The one-dimensional soft-Coulomb model of H₃

Three electrons on a continuous line repel by w(r) = 1/√(r² + 1), in atomic units. Fixed nuclei of charges 1, 1 and 1 at x = −2.25, −0.75 and 2.25 attract each with v(x) = −1/√((x + 2.25)² + 1) − 1/√((x + 0.75)² + 1) − 1/√((x − 2.25)² + 1). E is the lowest doublet, and E′ the second doublet. Nuclear repulsion is not included.

Bounds, including those on v and orbital energies, are rounded outwards (lower ones down, upper ones up). Gaps come from the printed numbers.

Cutting the line at ±15 with Neumann conditions can only lower E, and v ≥ −0.207 outside. With one, two or three electrons out there, their repulsion dropped and the rest bounded as below, the energy is at least −2.666 − 0.207 = −2.873, −1.631 − 2 × 0.207 = −2.045 or −3 × 0.207 = −0.621. So a lower bound for |x| < 15 holds on the whole line, up to −2.873.

At the nuclei, v(−2.25) = −1 − 1/√3.25 − 1/√21.25 = −1.772, v(−0.75) = −1/√3.25 − 1 − 1/√10 = −1.871 and v(2.25) = −1/√21.25 − 1/√10 − 1 = −1.533. Inside the cuts, orbitals 1 to 4 have energies of at least −1.631, −1.271, −0.981, −0.658. Dropping w gives E ≥ −2 × 1.631 − 1.271 = −4.533.

A preliminary trial state gives E ≤ −3.2. Bazley's inequality w ≥ P[P(w + c)⁻¹P]⁻¹P − c holds for any projection P and shift c > 0. If P keeps the orbital products with energy under the cutoff −3.2 + 3c, all others stay at or above −3.2, and a finite matrix gives the bound. Projected singly, the pairs in the orbitals (1,1,2), even or odd under exchange, would trade means for harmonic means:
pair | number | ⟨w⟩ | 1/⟨1/(w + 0.02)⟩ − 0.02
(1,1) even | 1 | 0.684 | 0.592
(1,2) odd | 1.5 | 0.453 − 0.091 ≈ 0.362 | 0.316
(1,2) even | 0.5 | 0.453 + 0.091 ≈ 0.544 | 0.425
First order is about −4.533 + 0.684 + 1.5 × 0.362 + 0.5 × 0.544 ≈ −3.034. The cutoff −3.14 keeps 28 doublets and gives −3.219. The best trial state's main configurations in the first eight orbitals have these uncertified weights.
orbitals | energy | in that matrix's lowest state | in the best trial state
(1,1,2) | −2 × 1.631 − 1.271 = −4.533 | 0.7518 | 0.7406
(1,1,3) | −2 × 1.631 − 0.981 = −4.243 | 0.1170 | 0.1100
(1,2,3) | −1.631 − 1.271 − 0.981 = −3.883 | 0.0558 | 0.0616
(1,1,4) | −2 × 1.631 − 0.658 = −3.920 | 0.0506 | 0.0542
(1,2,4) | −1.631 − 1.271 − 0.658 = −3.560 | 0.0054 | 0.0080
(2,3,3) | −1.271 − 2 × 0.981 = −3.233 | 0.0036 | 0.0047
(1,3,4) | −1.631 − 0.981 − 0.658 = −3.270 | 0.0026 | 0.0040
all others | – | 0.0132 | 0.0169

Rayleigh–Ritz with walls at ±15 gives upper bounds, and gaps are relative to w's effect, 1.33.
c | cutoff | Neumann states | lower | upper | gap | time
0.02 | −3.14 | 28 | −3.219 | −3.195 | 1.8% | 60 ms
0.2 | −2.6 | 76 | −3.2082 | −3.1984 | 0.74% | 80 ms
0.5 | −1.7 | 289 | −3.2039 | −3.2011 | 0.21% | 0.11 s
1 | −0.2 | 1268 | −3.20247 | −3.20185 | 0.047% | 1.4 s
So −3.20247 ≤ E ≤ −3.20185. Removing electrons in turn (the least spin is lowest, by Lieb–Mattis) leaves H₃⁺ in [−2.66531, −2.66530], costing 0.53654 to 0.53717, then H₃²⁺ in [−1.63005, −1.63004], costing 1.03525 to 1.03527.

The same method encloses the other state.
state | bound without w (inside the cuts) | main orbitals and weight | lower | upper | minus E
second doublet | −4.243 | (1,2,2), 57% | −2.98185 | −2.98130 | [0.22000, 0.22117]

Moving the three nuclei gives:
spacings | nuclear repulsion | that plus E | E′ − E
0.5, 2 | w(0.5) + w(2) + w(2.5) = 1.7130 | [−1.9423, −1.9398] | [0.2478, 0.2673]
1, 2.5 | w(1) + w(2.5) + w(3.5) = 1.3532 | [−2.0674, −2.0655] | [0.2645, 0.2684]
1.5, 3 | w(1.5) + w(3) + w(4.5) = 1.087858 | [−2.11462, −2.11399] | [0.22000, 0.22117]
2, 3.5 | w(2) + w(3.5) + w(5.5) = 0.9008 | [−2.1096, −2.1077] | [0.1651, 0.1686]
3, 4.5 | w(3) + w(4.5) + w(7.5) = 0.6653 | [−2.05309, −2.05250] | [0.06929, 0.07061]
So along this path the total has a local minimum between (1, 2.5) and (2, 3.5).